Raising a lower bound for paired electrons, a few operators at a time: 6 electrons in 5 orbitals of thioformaldehyde with the three bonds at C each 32° out of plane

Thioformaldehyde (CH₂S, SMILES C=S), with the three bonds at C each 32° out of plane. Its heavy atoms lie in the xy plane. Bond lengths in Å: C–S 1.61; C–H4 1.08. We keep 6 electrons in 5 localized RHF/6-31G* orbitals, and freeze the other 18. Filled in the mean field: 1 = σ(C–H4), 2 = π(C–S), 3 = pz(S). Empty: 4 = π*(C–S), 5 = σ*(C–H4).

We keep only the states in which every orbital is empty or holds a pair (seniority zero), so that each orbital is a pseudospin. Let b_p remove the pair from orbital p, and n_p = b_p†b_p. Operators on different orbitals commute, b_p b_p = 0 and b_p b_p† = 1 − n_p. Then H = Σ ε_p n_p + Σ_(p<q) [V_pq n_p n_q + K_pq (b_p†b_q + b_q†b_p)], where ε is the energy of a pair, V the repulsion of two pairs and K the exchange integral. It is defined by these rounded values, in millihartree, and any others are zero.
ε1 = −4524, ε2 = −4062, ε3 = −3590, ε4 = −3656, ε5 = −2844
V12 = 1433, V13 = 1016, V14 = 1438, V15 = 2204, V23 = 1326, V24 = 1374, V25 = 1417, V34 = 1375, V35 = 1010, V45 = 1427
K12 = 22, K13 = 2, K14 = 22, K15 = 153, K23 = 13, K24 = 134, K25 = 21, K34 = 14, K35 = 2, K45 = 17

E₀ is the lowest energy of this H for 3 pairs. Leaving out states can only raise the energy, so a lower bound for this H is not one for the whole active space. ⟨H⟩ is linear in the moments, the expectation values of normal-ordered products. As H is real, we can take the state to be real, so that a product and its adjoint have the same moment. Minimizing ⟨H⟩ over all values of the moments that meet a chosen set of necessary conditions is a semidefinite program, and gives a lower bound (the moment or sum-of-squares hierarchy, or bootstrap).

The conditions that we impose are:
- Products of occupations have the moments of some probability distribution over determinants with 3 pairs. Any other moment has the box bounds ±0.5.
- The square O†O has ⟨O†O⟩ ≥ 0 for every real combination O of the operators in a chosen basis, so that their moment matrix ⟨A†B⟩ is positive semidefinite. The basis can hold products of b, b† and n on up to two orbitals. The matrix has a block for each change in the number of pairs: b (with nb), b† (with nb†), b†b (with 1, n and nn), bb and b†b†. A moment enters the program when it first appears in H or in a condition, so a larger basis can bring new unknowns. So we test a candidate on the known part of its matrix, leaving out the operators whose products with it are new moments.

This H is small enough to diagonalize, so we do that first. To make a trial state, we take the main kets of the exact lowest state, and optimize and round their amplitudes. This trial state, which we don't normalize, gives an upper bound. Its kets list the orbitals that hold a pair.
ψ = 200|1 2 3⟩ − 54|1 3 4⟩ − 18|2 3 5⟩ − 5|1 2 4⟩ + 5|3 4 5⟩ − 2|2 3 4⟩ − 2|1 3 5⟩
Its energy is U ≈ −8451.686, and its correlation energy, counted from its first ket, is 51. The orbitals hold 1.98, 1.86, 2.00, 0.14 and 0.02 electrons. By the gap we mean U minus the lower bound, and by a gain or loss a rise or fall of the lower bound. We also use E₀ to judge our progress and decide when to stop.

We start with an empty basis. The bound is then −8801.

At each step we look for single operators or small groups that would rule out the current minimizer, and shortlist them, mainly by cheap estimates that use ψ. We try each candidate by solving again, and keep the one that raises the bound most per operator. Those that we show or work through are picked afterwards: the winner, and a sample that favours large gains and violations. Choices are made before rounding, and ties or very near ties are broken arbitrarily. Gains, losses and computed bounds follow from the rounded gaps, so a very small gain or loss shows as zero. Moments, matrix entries, weights and other diagnostics are each rounded from unrounded values, so they can disagree in the last digits, or show as zero when small. Numbers are computed in floating point unless they are called proved. Proved bounds are rounded outwards, and the windows between them come from the printed numbers, as do percentages. By the minimizer we mean the optimal moments, taken near their analytic centre if they aren't unique.

The dual solution is a certificate: it writes ⟨H⟩ as the bound plus nonnegative terms, such as weighted squares. A term's slack is its value in ψ, so the slacks add up to the gap and show where the bound, or ψ, falls short. In a tight certificate, an operator's square can therefore have a large weight only if the operator nearly annihilates ψ. A certificate's split into squares isn't unique, so squares that we quote in different places can come from different splits.

Step 1. The gap is 349. We try 22 candidates, and show 10.
(a) The minimizer has ⟨b1†b2⟩ = −0.5 (0.00 in ψ; coefficient 44 in ⟨H⟩, counting every term with this moment), ⟨b1†b4⟩ = −0.5 (−0.01 in ψ; coefficient 44 in ⟨H⟩), ⟨n1⟩ = 1, ⟨n2⟩ = 1, ⟨n4⟩ = 0 and ⟨b2†b4⟩ = −0.5. For O = b1† + b2† + 0.6 b4†,
⟨O†O⟩ = [1 − ⟨n1⟩] + [1 − ⟨n2⟩] + 0.36[1 − ⟨n4⟩] + 2⟨b1†b2⟩ + 1.2⟨b1†b4⟩ + 1.2⟨b2†b4⟩ = 0.00 + 0.00 + 0.36 − 1.00 − 0.60 − 0.60 = −1.84, against 0.10 in ψ.
Adding b1†, b2† and b4† would constrain ⟨b2†b4⟩, ⟨b1†b2⟩ and ⟨b1†b4⟩, whose box-bound terms have slack 67 + 22 + 22 = 111. They gain 141.
(b) The minimizer has ⟨b2†b3⟩ = −0.5 (0.01 in ψ; coefficient 26 in ⟨H⟩), ⟨b1†b3⟩ = −0.5 (0.00 in ψ; coefficient 4 in ⟨H⟩) and ⟨n3⟩ = 1. For O = b1† + b2† + b3†,
⟨O†O⟩ = [1 − ⟨n1⟩] + [1 − ⟨n2⟩] + [1 − ⟨n3⟩] + 2⟨b1†b2⟩ + 2⟨b1†b3⟩ + 2⟨b2†b3⟩ = 0.00 + 0.00 + 0.00 − 1.00 − 1.00 − 1.00 = −3.00, against 0.10 in ψ.
Adding b1†, b2† and b3† would constrain ⟨b1†b2⟩, ⟨b2†b3⟩ and ⟨b1†b3⟩, whose box-bound terms have slack 22 + 13 + 2 = 37. They gain 37.
(c) The minimizer has ⟨b1†b5⟩ = −0.5 (−0.09 in ψ; coefficient 306 in ⟨H⟩), ⟨n5⟩ = 0 and ⟨n1n5⟩ = 0. For O = b1†b5 + 0.4 n1,
⟨O†O⟩ = [⟨n5⟩ − ⟨n1n5⟩] + 0.16⟨n1⟩ + 0.8⟨b1†b5⟩ = 0.00 + 0.16 − 0.40 = −0.24, against 0.10 in ψ.
Adding n1 and b1†b5 would constrain ⟨b1†b5⟩, whose box-bound term has slack 126. They gain 139.
Gains from other candidates: the constant and b1†b5 → 139; b5†b1 and n5 → 139; b1, b4 and b5 → 177; b1 and b5 → 139; b2, b4 and b5 → 127; b1†, b2† and b5† → 175; b2† and b4† → 97.
We keep n1 and b1†b5. To see why b1†b5 and n1 go together, note that b1†b5|2 3 5⟩ = n1|1 2 3⟩. These kets have amplitudes −18 and 200 in ψ, so they cancel in b1†b5 + 0.09 n1. Its square averages to 0.000006 in ψ, against 0.0081 for b1†b5 alone. The new certificate has n1 in the square of b1†b5 + 0.09 n1, with weight 1672, and its cross terms with n1 supply all of the coefficient 306 of ⟨b1†b5⟩ in ⟨H⟩.

Step 2. The gap is 210.3. We try 22 candidates, and show 9.
(a) The minimizer has ⟨b2†b4⟩ = −0.5 (−0.25 in ψ; coefficient 268 in ⟨H⟩), ⟨n4⟩ = 0 (0.07 in ψ), ⟨n2⟩ = 1 and ⟨n2n4⟩ = 0. For O = n4 + 0.4 b4†b2,
⟨O†O⟩ = ⟨n4⟩ + 0.16[⟨n2⟩ − ⟨n2n4⟩] + 0.8⟨b2†b4⟩ = 0.00 + 0.16 − 0.40 = −0.24, against 0.016 in ψ.
Adding b4†b2 and n4 would bring in the new moments ⟨n1b2†b4⟩, ⟨b1†b2†b4b5⟩ and ⟨n4b1†b5⟩, and constrain ⟨b2†b4⟩, whose box-bound term has slack 67. They gain 93.5, though neither helps alone.
(b) For O = b2†b4 + 0.4 n2,
⟨O†O⟩ = [⟨n4⟩ − ⟨n2n4⟩] + 0.16⟨n2⟩ + 0.8⟨b2†b4⟩ = 0.00 + 0.16 − 0.40 = −0.24, against 0.016 in ψ.
Adding n2 and b2†b4 would bring in the new moments ⟨n1b2†b4⟩, ⟨n2b1†b5⟩ and ⟨b1†b4†b2b5⟩, and constrain ⟨b2†b4⟩, whose box-bound term has slack 67. They gain 97.8, though neither helps alone.
(c) For O = b4 + 0.4 b2,
⟨O†O⟩ = ⟨n4⟩ + 0.16⟨n2⟩ + 0.8⟨b2†b4⟩ = 0.00 + 0.16 − 0.40 = −0.24, against 0.017 in ψ.
Adding b2 and b4 would constrain ⟨b2†b4⟩, whose box-bound term has slack 67. They gain 89.5.
Gains from other candidates: b1†, b2† and b3† → 37.0; b1† and n1b3† → 2.0; b2†, b3† and b4† → 124.6; b4† and n4b2† → 97.8; n1b3† and n3b1† → 2.0; n2b4† and n4b2† → 97.8.
We keep n2 and b2†b4. Note that b2†b4|1 3 4⟩ = n2|1 2 3⟩. These kets have amplitudes −54 and 200 in ψ, so they cancel in b2†b4 + 0.27 n2. Its square averages to 0.00005 in ψ, against 0.068 for b2†b4 alone. The new certificate has n2 in the square of b2†b4 + 0.27 n2, with weight 496, and its cross terms with n2 supply all of the coefficient 268 of ⟨b2†b4⟩ in ⟨H⟩.

In tables, O combines the new operators, and perhaps some already in the basis, so that its square has a negative average at the minimizer.

Step 3. The gap is 112.5. We try 24 candidates, and show 9.
Terms with most slack, taking at most one from each block: 44(0.5 + ⟨b1†b2⟩) has 22; 44(0.5 + ⟨b1†b4⟩) has 22; 42(0.5 + ⟨b2†b5⟩) has 21.
The off-diagonal moments that lower the minimizer's energy most, relative to ψ, are ⟨b1†b2⟩ = −0.5 (0.00 in ψ; coefficient 44 in ⟨H⟩), ⟨b1†b4⟩ = −0.5 (−0.01 in ψ; coefficient 44 in ⟨H⟩), ⟨b2†b5⟩ = −0.5 (−0.01 in ψ; coefficient 42 in ⟨H⟩) and ⟨b4†b5⟩ = −0.5 (0.00 in ψ; coefficient 34 in ⟨H⟩).
The minimizer has ⟨b1†b2⟩ = −0.5 (0.00 in ψ; coefficient 44 in ⟨H⟩), ⟨n1⟩ = 0.99, ⟨n2⟩ = 0.93 and ⟨n1n2⟩ = 0.92. For O = b1†b2 + 0.4 n1,
⟨O†O⟩ = [⟨n2⟩ − ⟨n1n2⟩] + 0.16⟨n1⟩ + 0.8⟨b1†b2⟩ = 0.01 + 0.16 − 0.40 = −0.23, against 0.17 in ψ.
Adding b1†b2 would bring in the new moment ⟨n1b2†b5⟩, and constrain ⟨b1†b2⟩ and ⟨b2†b5⟩, whose box-bound terms have slack 22 + 21 = 43. It gains 21.0.
Other candidates:
add | O | ⟨O†O⟩ | in ψ | gain
b1†b4 | b1†b4 + 0.4 n1 | −0.24 | 0.15 | 18.1
b2†b1 | b2†b1 + 0.8 n2 − 0.6 n1 | −0.67 | 0.14 | 19.6
b2†b5 | b2†b5 + 0.4 n2 | −0.25 | 0.14 | 18.0
b1, b4, b5 | b4 + 0.9 b5 + 0.4 b1 | −1.1 | 0.17 | 27.6
b2, b4, b5 | b5 + 0.9 b4 + 0.5 b2 | −1.3 | 0.07 | 35.0
b1†, b2†, n2b5† | b2† + 0.9 b1† + 0.4 n2b5† | −1.1 | 0.16 | 33.0
b3†, n3b1† | b3† + n3b1† | −1.0 | 0.01 | 2.0
n1b3†, n3b1† | n1b3† + n3b1† | −1.0 | 0.01 | 2.0
We keep b1†b2.

Step 4. The gap is 91.5. We try 23 candidates, and show 10.
The minimizer has ⟨b4†b5⟩ = −0.5 (0.00 in ψ; coefficient 34 in ⟨H⟩), ⟨n4⟩ = 0.07, ⟨n5⟩ = 0.01 and ⟨n4n5⟩ = 0. For O = b4†b5 + 0.9 n4,
⟨O†O⟩ = [⟨n5⟩ − ⟨n4n5⟩] + 0.81⟨n4⟩ + 1.8⟨b4†b5⟩ = 0.01 + 0.06 − 0.90 = −0.83, against 0.069 in ψ.
Adding n4 and b4†b5 would bring in 6 new moments, and constrain ⟨b4†b5⟩, whose box-bound term has slack 17. They gain 16.1, though neither helps alone.
Other candidates:
add | O | ⟨O†O⟩ | in ψ | gain
b1†b3 | b1†b3 + 0.4 n1 | −0.23 | 0.17 | 1.6
b1†b4 | b1†b4 + 0.4 n1 | −0.24 | 0.15 | 19.1
b2†b5 | b2†b5 + 0.4 n2 | −0.25 | 0.14 | 18.9
b1, b4, b5 | b4 + 0.9 b5 + 0.4 b1 | −1.1 | 0.17 | 27.5
b3, b4, b5 | b4 + b5 + 0.6 b3 | −1.8 | 0.42 | 24.7
b2†, b3†, b4† | b3† + 0.9 b2† + 0.5 b4† | −1.3 | 0.05 | 26.7
b3†, n3b1† | b3† + n3b1† | −1.0 | 0.01 | 2.0
n1b3†, n3b1† | n1b3† + n3b1† | −1.0 | 0.01 | 2.0
n4b5†, n5b4† | n5b4† + 0.9 n4b5† | −0.83 | 0.069 | 16.1
We keep b1†b4.

Step 5. The gap is 72.4. We try 24 candidates, and show 10.
Terms with most slack: 42(0.5 + ⟨n1b2†b5⟩) has 21; 34(0.5 + ⟨n1b4†b5⟩) has 17.
Off the diagonal, the energy is lowered most by ⟨b2†b5⟩ = −0.50 (−0.01 in ψ; coefficient 42 in ⟨H⟩), ⟨b4†b5⟩ = −0.49 (0.00 in ψ; coefficient 34 in ⟨H⟩), ⟨b3†b4⟩ = −0.5 (−0.02 in ψ; coefficient 28 in ⟨H⟩) and ⟨b2†b3⟩ = −0.5 (0.01 in ψ; coefficient 26 in ⟨H⟩).
The minimizer has ⟨n1b4†b5⟩ = −0.5 (0.00 in ψ; coefficient 0 in ⟨H⟩), ⟨n1n4⟩ = 0.06 and ⟨n1n5⟩ = 0. For O = b1b5 + 0.9 b1b4,
⟨O†O⟩ = ⟨n1n5⟩ + 0.81⟨n1n4⟩ + 1.8⟨n1b4†b5⟩ = 0.00 + 0.05 − 0.90 = −0.85, against 0.060 in ψ.
Adding b1b4 and b1b5 would constrain ⟨n1b4†b5⟩, whose box-bound term has slack 17. They gain 16.9.
Other candidates:
add | O | ⟨O†O⟩ | in ψ | gain
b2†b5 | b2†b5 + 0.4 n2 | −0.24 | 0.14 | 17.2
b4†b2 | b1†b2 + 0.6 n1 − 0.6 n2 + 0.3 b4†b2 | −0.047 | 0.027 | 2.3
b5†b2 | n1 − 0.9 n2 + 0.5 b5†b2 | −0.20 | 0.30 | 14.7
b5†b4 | b5†b4 + 0.4 n1 | −0.18 | 0.23 | 17.6
n1b2, n1b4, n1b5 | n1b5 + 0.9 n1b4 + 0.5 n1b2 | −1.3 | 0.06 | 40.0
b1†, n1b3† | b1† + n1b3† | −1.0 | 0.01 | 2.0
b2†, b3†, b4† | b3† + 0.9 b2† + 0.5 b4† | −1.3 | 0.05 | 26.6
n1b3†, n3b1† | n1b3† + n3b1† | −1.0 | 0.01 | 2.0
b1b2, b1b4, b1b5 | b1b5 + 0.9 b1b4 + 0.5 b1b2 | −1.3 | 0.06 | 40.0
We keep b5†b4.

Step 6. The gap is 54.8. We try 26 candidates, and show 8.
The minimizer has ⟨b2†b3⟩ = −0.5 (0.01 in ψ; coefficient 26 in ⟨H⟩), ⟨n2⟩ = 0.93, ⟨n3⟩ = 1.00 and ⟨n2n3⟩ = 0.92. For O = b2†b3 + 0.5 n2,
⟨O†O⟩ = [⟨n3⟩ − ⟨n2n3⟩] + 0.25⟨n2⟩ + ⟨b2†b3⟩ = 0.080 + 0.233 − 0.500 = −0.187, against 0.31 in ψ.
Adding b2†b3 would bring in 5 new moments, and constrain ⟨b3†b4⟩ and ⟨b2†b3⟩, whose box-bound terms have slack 13 + 13 = 26. It gains 8.2.
Other candidates:
add | O | ⟨O†O⟩ | in ψ | gain
b2†b5 | b2†b5 + 0.4 n2 | −0.25 | 0.14 | 21.0
n4 | b1†b2 + 0.6 n1 − 0.6 n2 − 0.6 n4 | −0.028 | 0.012 | 1.5
n1n5 | n1n5 + 0.7 b5†b4 | −0.089 | 0.037 | 1.5
b2, b5 | b5 + 0.4 b2 | −0.24 | 0.15 | 17.2
b2†, b3†, b5† | b3† + 0.9 b2† + 0.6 b5† | −1.6 | 0.41 | 23.6
n2b3†, n3b2† | n2b3† + 0.9 n3b2† | −0.84 | 0.067 | 12.6
b2†b4†, b4†b5† | b2†b4† + 0.4 b4†b5† | −0.26 | 0.14 | 20.8
We keep b2†b5.

Step 7. The gap is 33.8. We try 25 candidates, and show 7.
Terms with most slack: 28(0.5 + ⟨b3†b4⟩) has 13; 26(0.5 + ⟨b2†b3⟩) has 13.
(a) The minimizer has ⟨b2†b3⟩ = −0.5 (0.01 in ψ; coefficient 26 in ⟨H⟩), ⟨n2⟩ = 0.93, ⟨n3⟩ = 1.00 and ⟨n2n3⟩ = 0.92. For O = n2b3† + 0.9 n3b2†,
⟨O†O⟩ = [⟨n2⟩ − ⟨n2n3⟩] + 0.81[⟨n3⟩ − ⟨n2n3⟩] + 1.8⟨b2†b3⟩ = 0.01 + 0.06 − 0.90 = −0.83, against 0.067 in ψ.
Adding n2b3† and n3b2† would constrain ⟨b2†b3⟩, whose box-bound term has slack 13.2. They gain 12.7.
(b) The minimizer has ⟨b3†b4⟩ = −0.5 (−0.02 in ψ; coefficient 28 in ⟨H⟩), ⟨n4⟩ = 0.08 and ⟨b2†b4⟩ = −0.26. For O = b3† + 0.9 b2† + 0.5 b4†,
⟨O†O⟩ = [1 − ⟨n3⟩] + 0.81[1 − ⟨n2⟩] + 0.25[1 − ⟨n4⟩] + 1.8⟨b2†b3⟩ + ⟨b3†b4⟩ + 0.9⟨b2†b4⟩ = 0.00 + 0.06 + 0.23 − 0.90 − 0.50 − 0.23 = −1.34, against 0.05 in ψ.
Adding b2†, b3† and b4† would constrain ⟨b3†b4⟩ and ⟨b2†b3⟩, whose box-bound terms have slack 13.4 + 13.2 = 26.6. They gain 26.0.
Gains from other candidates: the constant and b3†b2 → 12.8; b2†b3 → 8.3; n2n5 → 0.8; b3† and n3b2† → 12.7; n1b3† and n3b1† → 2.0.
We keep b2†, b3† and b4†. Note that b2†|1 3 4⟩ = b4†|1 2 3⟩. These kets have amplitudes −54 and 200 in ψ, so they cancel in b2† + 0.27 b4†. Its square averages to 0.00010 in ψ, against 0.068 for b2† alone. The new certificate has b4† in the square of b2† + 0.29 b4† + 0.16 b3†, with weight 303, and its cross terms with b4† supply 177 of the coefficient 268 of ⟨b2†b4⟩ in ⟨H⟩.

Step 8. The gap is 7.83. We try 34 candidates, and show 9.
Slack in each block or other part of the certificate, leaving out any that rounds to zero: box bounds 4.0, determinants 0.2, b†b 3.2, b† 0.4.
Terms with most slack: 4.0(0.5 + ⟨b1†b3⟩) has 2.0; 4.0(0.5 + ⟨b3†b5⟩) has 2.0.
(a) The minimizer has ⟨n2b1†b4⟩ = −0.070 (−0.01 in ψ; coefficient 0 in ⟨H⟩), ⟨b1†b2⟩ = −0.003 (0.003 in ψ; coefficient 44 in ⟨H⟩), ⟨n2⟩ = 0.927, ⟨n4⟩ = 0.08, ⟨n1n2⟩ = 0.920 and ⟨b2†b4⟩ = −0.259. For O = b2† + n2b1† + 0.3 b4†,
⟨O†O⟩ = [1 − ⟨n2⟩] + [⟨n2⟩ − ⟨n1n2⟩] + 0.09[1 − ⟨n4⟩] + 2⟨b1†b2⟩ + 0.6⟨b2†b4⟩ + 0.6⟨n2b1†b4⟩ = 0.073 + 0.007 + 0.083 − 0.006 − 0.155 − 0.042 = −0.040, against 0.010 in ψ.
Adding n2b1† would bring in the new moment ⟨n2b1†b3⟩. It gains 1.19.
(b) The minimizer has ⟨b1†b3⟩ = −0.5 (0.00 in ψ; coefficient 4 in ⟨H⟩), ⟨n1⟩ = 0.99, ⟨n3⟩ = 1.00 and ⟨n1n3⟩ = 0.99. For O = b1†b3 + 0.4 n1,
⟨O†O⟩ = [⟨n3⟩ − ⟨n1n3⟩] + 0.16⟨n1⟩ + 0.8⟨b1†b3⟩ = 0.01 + 0.16 − 0.40 = −0.23, against 0.17 in ψ.
Adding b1†b3 would bring in 7 new moments, and constrain ⟨b1†b3⟩ and ⟨b3†b5⟩, whose box-bound terms have slack 2.0 + 2.0 = 4.0. It gains 1.77.
(c) For O = b1† + b3†,
⟨O†O⟩ = [1 − ⟨n1⟩] + [1 − ⟨n3⟩] + 2⟨b1†b3⟩ = 0.01 + 0.00 − 1.00 = −0.99, against 0.01 in ψ.
Adding b1† would constrain ⟨b1†b3⟩, whose box-bound term has slack 2.0. It gains 3.40.
Gains from other candidates: the constant and b3†b1 → 2.12; n1n5 → 1.69; n2n5 → 0.75; b1†, n1b3† and n3b1† → 3.40; n3b1† → 1.98; n3b5† → 1.83.
We keep b1†.

Step 9. The gap is 4.43. We try 36 candidates, and show 8.
Terms with most slack: 4.0(0.5 + ⟨b3†b5⟩) has 2.0; the square of b1†b5 + 0.85 b2†b5 − 0.83 b1†b2 + 0.38 b5†b4 + … with weight 431 has 1.2.
(a) The minimizer has ⟨b3†b5⟩ = −0.5 (0.00 in ψ; coefficient 4 in ⟨H⟩), ⟨n3⟩ = 1.00, ⟨n5⟩ = 0.01 and ⟨n3n5⟩ = 0.01. For O = b3†b5 + 0.4 n3,
⟨O†O⟩ = [⟨n5⟩ − ⟨n3n5⟩] + 0.16⟨n3⟩ + 0.8⟨b3†b5⟩ = 0.00 + 0.16 − 0.40 = −0.24, against 0.16 in ψ.
Adding n3 and b3†b5 would bring in 13 new moments, and constrain ⟨b3†b5⟩, whose box-bound term has slack 2.00. They gain 1.87, though neither helps alone.
(b) For O = b3† + 0.4 b5†,
⟨O†O⟩ = [1 − ⟨n3⟩] + 0.16[1 − ⟨n5⟩] + 0.8⟨b3†b5⟩ = 0.00 + 0.16 − 0.40 = −0.24, against 0.16 in ψ.
Adding b5† would constrain ⟨b3†b5⟩, whose box-bound term has slack 2.00. It gains 2.92.
(c) For O = b3† + 0.4 n3b5†,
⟨O†O⟩ = [1 − ⟨n3⟩] + 0.16[⟨n3⟩ − ⟨n3n5⟩] + 0.8⟨b3†b5⟩ = 0.00 + 0.16 − 0.40 = −0.24, against 0.16 in ψ.
Adding n3b5† would bring in the new moments ⟨n3b1†b5⟩, ⟨n3b2†b5⟩ and ⟨n3b4†b5⟩, and constrain ⟨b3†b5⟩, whose box-bound term has slack 2.00. It gains 1.92.
Gains from other candidates: the constant and b3†b5 → 2.15; n4 → 1.16; n2n5 → 1.10; b3 and b5 → 1.63; n3b5† and n5b3† → 1.92.
We keep b5†. Note that b1†|2 3 5⟩ = b5†|1 2 3⟩. These kets have amplitudes −18 and 200 in ψ, so they cancel in b1† + 0.09 b5†. Its square averages to 0.00010 in ψ, against 0.0082 for b1† alone. The new certificate has b5† in the square of b1† + 0.44 b2† + 0.15 b4† + 0.1 b5† + …, with weight 382, and its cross terms with b5† supply 77 of the coefficient 306 of ⟨b1†b5⟩ in ⟨H⟩.

If a square averages to −v at the minimizer, forcing it up to zero should raise the bound by about kv²/2, where k is its stiffness. A new operator often gains more than that, since it allows other squares too. One extra solve gives the stiffness of every square: 1/k = gᵀ(∇²Φ)⁻¹g, where g is the gradient of that average with respect to the independent moments, and Φ = −μ Σ log det is the interior-point solver's barrier, summed over the blocks and scalar inequalities, at the central path's point with μ = gap/200. These estimates can be a poor guide, so we leave them out at steps where box bounds account for much of the gap, and out of a step's table, or its set of worked examples, if that has an estimate far above the gap.

Step 10. The gap is 1.505. We try 33 candidates, and show 10.
(a) The minimizer has ⟨b4†b5⟩ = −0.072 (0.00 in ψ; coefficient 34 in ⟨H⟩), ⟨n4⟩ = 0.07, ⟨n5⟩ = 0.008 and ⟨n4n5⟩ = 0.00. For O = n5 + 0.7 b5†b4,
⟨O†O⟩ = ⟨n5⟩ + 0.49[⟨n4⟩ − ⟨n4n5⟩] + 1.4⟨b4†b5⟩ = 0.008 + 0.034 − 0.101 = −0.059, against 0.046 in ψ.
Adding n5 would bring in the new moments ⟨n5b1†b4⟩ and ⟨n5b2†b4⟩, and give the enlarged matrix the lowest eigenvalue −0.044, whose eigenvector's square has stiffness 650, which suggests a gain of 0.63. It gains 1.027.
(b) The minimizer has ⟨n1b4†b5⟩ = −0.074 (0.00 in ψ; coefficient 0 in ⟨H⟩) and ⟨n1n5⟩ = 0. For O = n1n5 + 0.6 b5†b4,
⟨O†O⟩ = ⟨n1n5⟩ + 0.36[⟨n4⟩ − ⟨n4n5⟩] + 1.2⟨n1b4†b5⟩ = 0.000 + 0.025 − 0.089 = −0.064, against 0.028 in ψ.
Adding n1n5 would bring in the new moments ⟨n5b1†b4⟩ and ⟨n1n5b2†b4⟩, and give eigenvalue −0.051 and stiffness 650, so we expect 0.85. It gains 1.416.
Gains from other candidates: n4 → 0.829; b4†b5 → 0.880; n2n4 → 0.960; n2n5 → 1.036; n2b4 and n2b5 → 1.017; n1b5† → 0.994; b2b4 and b2b5 → 1.017; b1†b2† and b1†b5† → 1.087.
We keep n1n5. The new certificate has n1n5 in the square of n1n5 + 0.44 b1†b5 + 0.15 b2†b5 − 0.14 b1†b2 + …, with weight 1043.

With 14 operators added, the bound is −8451.775 and the gap is 0.089. We stop here, because little is left to gain in this way.

Gains from completing one block: b†b → 0.064; b → 0.064; b† → 0.063; bb → 0.037; b†b† → 0.048.
Putting every allowed operator into the basis would leave a gap of 0.025.

For a proof in whole numbers, we take the conditions that we chose, and leave out operators or split blocks wherever that loses little. We then search for whole numbers near their sum-of-squares certificate for 10⟨H⟩, by lattice reduction and simulated annealing. Each Gram matrix Z below is given by its lower triangle. It is positive semidefinite, since in Gaussian elimination every pivot is positive, and so Σ Z_AB ⟨A†B⟩ ≥ 0.

n1n5: 11298
b1†b5: −919 5019
b2†b5: −318 1480 559
b1†b2: −1480 149 15 531
b2†b4: 0 129 −3 0 100
b1†b4: 0 140 0 15 0 56
n1: −35 503 149 0 15 14 51
b5†b4: 139 −21 0 −129 0 0 1 39
n2: −48 0 −10 14 23 0 0 −3 6
Pivots: 11298, 4944, 122, 327, 82, 35, 0.07, 0.35, 0.006

b1†: 11176
b2†: 220 4823
b3†: 20 130 4281
b4†: 206 1302 140 356
b5†: 1027 71 20 33 95
Pivots: 11176, 4819, 4277, 0.03, 0.010

Subtract the averages of all these from 10⟨H⟩. For example, these coefficients of 10⟨H⟩ split as follows:
⟨b1†b2⟩: 440 = 440 (b†)
⟨b1†b4⟩: 440 = 28 (b†b) + 412 (b†)
⟨b1†b5⟩: 3060 = 1006 (b†b) + 2054 (b†)
⟨b2†b3⟩: 260 = 260 (b†)
⟨b2†b4⟩: 2680 = 76 (b†b) + 2604 (b†)
⟨b2†b5⟩: 420 = 278 (b†b) + 142 (b†)
⟨b3†b4⟩: 280 = 280 (b†)
The part of the remainder that has only occupations is −20731 − 34115⟨n1⟩ − 36334⟨n2⟩ − 31619⟨n3⟩ − 36399⟨n4⟩ − 33923⟨n5⟩ + 14861⟨n1n2⟩ + 10160⟨n1n3⟩ + 14436⟨n1n4⟩ + 15831⟨n1n5⟩ + 13260⟨n2n3⟩ + 13840⟨n2n4⟩ + 14729⟨n2n5⟩ + 13750⟨n3n4⟩ + 10100⟨n3n5⟩ + 14309⟨n4n5⟩ + 96⟨n1n2n5⟩.
Its lowest values on determinants are −84518 on n1n2n3, −84518 on n1n3n4, −84518 on n2n3n5, −84513 on n3n4n5, −84509 on n2n4n5 and −84442 on n1n2n4.
Every other moment cancels.
So E₀ ≥ −84518/10. The computed bound was −8451.775, so this shorter proof gives up 0.025.

With the trial state, we have proved −8451.800 ≤ E₀ ≤ −8451.686, a window of 0.114, or 0.22% of ψ's correlation energy. Our earlier diagonalization gave E₀ ≈ −8451.711, so the lower bound is off by 0.089 and the upper by 0.025.